Ising triangular-lattice fragment of seven spins with a uniform cavity mode

With Pauli matrices X, Y, Z, and no cut-off on the quanta, whose energy is the unit,
H = h + a†a + gV(a + a†), g = 0.2,
h = X₁ + X₂ + X₃ + X₄ + X₅ + X₆ + X₇ + 0.5(Z₁Z₂ + Z₂Z₃ + Z₂Z₄ + Z₄Z₅ + Z₄Z₆ + Z₅Z₆ + Z₅Z₇ + Z₆Z₇),
V = Z₁ + Z₂ + Z₃ + Z₄ + Z₅ + Z₆ + Z₇.
Enclose the lowest energy E.

Bounds are rounded outwards (lower ones down, upper ones up). Gaps come from the printed numbers.

h has the lowest level −7.4387. With |A|² = A†A, dropping |a + gV|² leaves h − 0.04V² ≥ −7.633, where
V² = 7 + 2(Z₁Z₂ + Z₁Z₃ + Z₁Z₄ + Z₁Z₅ + Z₁Z₆ + Z₁Z₇ + Z₂Z₃ + Z₂Z₄ + Z₂Z₅ + Z₂Z₆ + Z₂Z₇ + Z₃Z₄ + Z₃Z₅ + Z₃Z₆ + Z₃Z₇ + Z₄Z₅ + Z₄Z₆ + Z₄Z₇ + Z₅Z₆ + Z₅Z₇ + Z₆Z₇).
The bound ignores the commutators
C = [h, V] = −2i(Y₁ + Y₂ + Y₃ + Y₄ + Y₅ + Y₆ + Y₇),
D = [V, C] = −4(X₁ + X₂ + X₃ + X₄ + X₅ + X₆ + X₇),
C†C = 28 + 8(Y₁Y₂ + Y₁Y₃ + Y₁Y₄ + Y₁Y₅ + Y₁Y₆ + Y₁Y₇ + Y₂Y₃ + Y₂Y₄ + Y₂Y₅ + Y₂Y₆ + Y₂Y₇ + Y₃Y₄ + Y₃Y₅ + Y₃Y₆ + Y₃Y₇ + Y₄Y₅ + Y₄Y₆ + Y₄Y₇ + Y₅Y₆ + Y₅Y₇ + Y₆Y₇).

Eigenstates have ⟨[H, Va]⟩ = ⟨(C − V)a − gV²⟩ = 0. Adding cg times this and its adjoint turns the square into |a + g(1 − c)V − gcC|², and leaves h − g²[(1 + c²)V² − c(1 − c)D + c²C†C]. Its lowest level, a lower bound on E for any c, is at least −7.553 at c = 0.1, −7.534 at 0.15, −7.529 at 0.2, −7.538 at 0.25 and −7.561 at 0.3 (near the best of eleven values tried, 50 ms in all). For c = 0.2 the operator is
h − 0.0416V² + 0.0064D − 0.0016C†C = −0.336 + 0.9744(X₁ + X₂ + X₃ + X₄ + X₅ + X₆ + X₇) − 0.0128(Y₁Y₂ + Y₁Y₃ + Y₁Y₄ + Y₁Y₅ + Y₁Y₆ + Y₁Y₇ + Y₂Y₃ + Y₂Y₄ + Y₂Y₅ + Y₂Y₆ + Y₂Y₇ + Y₃Y₄ + Y₃Y₅ + Y₃Y₆ + Y₃Y₇ + Y₄Y₅ + Y₄Y₆ + Y₄Y₇ + Y₅Y₆ + Y₅Y₇ + Y₆Y₇) + 0.4168(Z₁Z₂ + Z₂Z₃ + Z₂Z₄ + Z₄Z₅ + Z₄Z₆ + Z₅Z₆ + Z₅Z₇ + Z₆Z₇) − 0.0832(Z₁Z₃ + Z₁Z₄ + Z₁Z₅ + Z₁Z₆ + Z₁Z₇ + Z₂Z₅ + Z₂Z₆ + Z₂Z₇ + Z₃Z₄ + Z₃Z₅ + Z₃Z₆ + Z₃Z₇ + Z₄Z₇).

The adiabatic bound works with the coordinate q = (a + a†)/2 instead. The zero-point energy of an oscillator of frequency κ gives a†a ≥ (1 − κ²)q² − (1 − κ)/2, and what is left can be minimized at each q. The lowest level of h + 0.4qV is concave in q, so it lies above its chords, and its slope is at most 2.8 in size. At q = 0, ±0.2, …, ±1.6 it is at least −7.439, −7.45, −7.482, −7.535, −7.609, −7.703, −7.816, −7.948, −8.098. With κ = 0.7 the worst piece is −3.618 − 2.8q + 0.51q² − 0.15, at q ≈ 2.745, so E ≥ −7.612. A finer and wider grid gives −7.514 at κ = 0.85, and a coherent state at q = 0 gives E ≤ −7.438.

Ritz gives −7.4866 with 1 quantum, −7.49022 with 2 and −7.4905507 with 4. From below, E ≥ x if every 128×128 pivot Fₙ = h + n − x − (n + 1)g²VFₙ₊₁⁻¹V is positive, where a completed square shows Fₙ ≥ n/2 for large n. With that and Ritz at 19 quanta, E is in [−7.4905525, −7.4905524] (0.4 s). Relative to the shift from h's level (≈ 0.0519) the gaps are 274% (square), 74% (commutator) and 45% (adiabatic).

uncertified means | h | V² | D | C†C
lowest level at c = 0 | −7.42 | 5.18 | 26.62 | 35.77
at c = 0.2 | −7.43 | 4.99 | 26.51 | 37.02
Ritz state, with ⟨a†a⟩ ≈ 0.019 | −7.40 | 4.81 | 26.31 | 39.73

As g varies, with the lower bounds on the left:
g | square | commutator (c) | adiabatic (κ) | E | coherent state
0.05 | −7.451 | −7.444 (0.2) | −7.444 (0.99) | [−7.442, −7.441] | −7.438
0.1 | −7.485 | −7.460 (0.2) | −7.459 (0.96) | [−7.451, −7.450] | −7.438
0.15 | −7.545 | −7.488 (0.2) | −7.479 (0.92) | [−7.467, −7.466] | −7.438
0.2 | −7.633 | −7.529 (0.2) | −7.514 (0.85) | [−7.491, −7.490] | −7.438
0.3 | −7.921 | −7.668 (0.2) | −7.622 (0.65) | [−7.572, −7.571] | −7.438
0.4 | −8.505 | −8.002 (0.25) | −7.894 (0.2) | [−7.772, −7.771] | −7.457